Casimir bounds for a Heisenberg magnet in a field on an infinite decorated chain of three sites per cell

Site i has spin sᵢ and spin vector Sᵢ (ħ = 1). H is the sum of h over all shifts of the site numbers by multiples of 3. Enclose the ground-state energy per cell, e₀, for
  h = S₁·S₂ + S₁·S₃ + 3S₂·S₄ + 3S₂·S₅ + 2S₃·S₄ + 2S₃·S₅ − 7(S₁ᶻ + S₂ᶻ + S₃ᶻ), with all spins 1/2

Bounds are rounded outwards (lower ones down, upper ones up). Percentages come from the rounded numbers as printed.

Giving each term its own lowest eigenvalue, e₀ ≥ −39/2. Larger blocks can do better, and the addition of angular momenta solves some of them. Translates of a term count as the same term.

If the spins of two groups of sites add up to p ≥ q, the scalar product of their spin vectors is at least −q(p + 1). Two groups of sites whose spins add up to p and q have, at total spin S, a scalar product of at least [S(S+1) − p(p+1) − q(q+1)]/2. When a block's field μ equals one of its allowed values of S, S(S+1)/2 − μS is least there. Allowing single bonds to take shares of the field, write h as the sum of the left sides in
  2(−S₃ᶻ) ≥ −1
  3[S₄·S₂ − (S₂ + S₄)ᶻ] ≥ 3[(2 − 2·(3/4))/2 − 1] = −9/4
  2[S₄·S₃ − (S₃ + S₄)ᶻ] ≥ 2[(2 − 2·(3/4))/2 − 1] = −3/2
  S₁·S₂ − (S₁ + S₂)ᶻ ≥ (2 − 2·(3/4))/2 − 1 = −3/4
  S₁·S₃ − (S₁ + S₃)ᶻ ≥ −3/4
  (5/2)S₅·S₂ ≥ −(5/2)·(1/2)·(3/2) = −15/8
  (1/2)[S₅·S₂ − (S₂ + S₅)ᶻ] ≥ (1/2)[(2 − 2·(3/4))/2 − 1] = −3/8
  2[S₅·S₃ − (S₃ + S₅)ᶻ] ≥ −3/2
The shared terms add up: −2 − 2 − 1 − 2 = −7 for S₃ᶻ; −3 − 2 − 1 − 1 = −7 for S₁ᶻ; −3 − 1 − (1/2)·2 − 2 = −7 for S₂ᶻ; 5/2 + 1/2 = 3 for S₂·S₅. So e₀ ≥ −10.

Allowing stars (a site with some of its neighbours), write h as the sum of the left sides in
  S₄·S₃ − (S₃ + S₄)ᶻ ≥ −3/4
  (13/8)[S₅·S₂ − (S₂ + S₅)ᶻ] ≥ (13/8)[(2 − 2·(3/4))/2 − 1] = −39/32
  S₄·(S₃ + S₆) − (3/2)(S₃ + S₄ + S₆)ᶻ ≥ (15/4 − 3/4 − 2)/2 − 9/4 = −7/4
  (3/16)S₅·(S₂ + S₈) ≥ −(3/16)·(1/2)·2 = −3/16
  2[S₅·(S₃ + S₇) − (3/2)(S₃ + S₅ + S₇)ᶻ] ≥ 2[(15/4 − 3/4 − 2)/2 − 9/4] = −7/2
  (1/2)[S₂·(S₁ + S₄) − (3/2)(S₁ + S₂ + S₄)ᶻ] ≥ (1/2)[(15/4 − 3/4 − 2)/2 − 9/4] = −7/8
  (1/2)S₅·(S₂ + S₄ + S₇ + S₈) ≥ −(1/2)·(1/2)·3 = −3/4
Here 1 + 1 = 2 for S₃·S₄; −1 − 1·(3/2) − 2·(3/2) − (1/2)·3 = −7 for S₁ᶻ; −1 − 1·3 − 2·(3/2) = −7 for S₃ᶻ; 13/8 + (3/16)·2 + (1/2)·2 = 3 for S₂·S₅; −(13/8)·2 − 2·(3/2) − (1/2)·(3/2) = −7 for S₂ᶻ; 2 + 1/2 + 1/2 = 3 for S₂·S₄; 1/2 + 1/2 = 1 for S₁·S₂. So e₀ ≥ −289/32 ≥ −9.0313.

Over all pairs of a group with total spin S, Σ Sᵢ·Sⱼ = [S(S+1) − Σ sᵢ(sᵢ+1)]/2. Allowing fully connected groups, write h as the sum of the left sides in
  S₄·S₃ − (S₃ + S₄)ᶻ ≥ −3/4
  (1/2)[S₅·S₂ − (S₂ + S₅)ᶻ] ≥ −3/8
  S₄·(S₃ + S₆) − (3/2)(S₃ + S₄ + S₆)ᶻ ≥ −7/4
  (3/4)S₅·(S₂ + S₈) ≥ −(3/4)·(1/2)·2 = −3/4
  2[S₅·(S₃ + S₇) − (3/2)(S₃ + S₅ + S₇)ᶻ] ≥ −7/2
  S₂·S₄ + S₂·S₅ + S₄·S₅ − (3/2)(S₂ + S₄ + S₅)ᶻ ≥ (15/4 − 3·(3/4))/2 − 9/4 = −3/2
Here 1 + 1 = 2 for S₃·S₄; −1 − 1·(3/2) − 2·(3/2) − 1·(3/2) = −7 for S₁ᶻ; −1 − 1·3 − 2·(3/2) = −7 for S₃ᶻ; 1/2 + (3/4)·2 + 1 = 3 for S₂·S₅; −(1/2)·2 − 2·(3/2) − 1·3 = −7 for S₂ᶻ; 2 + 1 = 3 for S₂·S₄. So e₀ ≥ −69/8 = −8.625. Allowing bipartite blocks (two groups with every bond between them) gains nothing.

For an upper bound, take the state, repeated every six sites, with
  S₂ + S₃ + S₇ (spin 3/2) and S₅ coupled to spin 1 up, with scalar product −5/4 and ⟨S₂ᶻ⟩ = ⟨S₃ᶻ⟩ = ⟨S₇ᶻ⟩ = 5/12, ⟨S₅ᶻ⟩ = −1/4
  S₄ᶻ = S₆ᶻ = 1/2
In a group of sites at its largest spin p, Sᵢ acts as sᵢ/p times the group's spin, and an inner bond gives sᵢsⱼ. The moments follow from a rule: if spins p and q are coupled to total spin S with Sᶻ = S, the first has the mean z component [S(S+1) + p(p+1) − q(q+1)]/(2S + 2). A bond between separate factors of the state gives ⟨Sᵢᶻ⟩⟨Sⱼᶻ⟩. Two cells give e₀ ≤ [(5/12)·(5/12) + (5/12)·(5/12) + 3·(5/12)·(1/2) + 3·(−5/12) + 2·(5/12)·(1/2) + 2·(−5/12) + (1/2)·(−1/4) + 1/4 + 3·(−5/12) + 3·(−1/4)·(5/12) + 2·(1/2)·(5/12) + 2·(1/2)·(5/12) − 7·2]/2 = −2203/288 ≤ −7.6493.

Hence −8.625 ≤ e₀ ≤ −7.6493, a gap of 13% of the trial energy's depth below the spectrum's mean (at 0). A ring of 12 sites gives −8.086 (uncertified).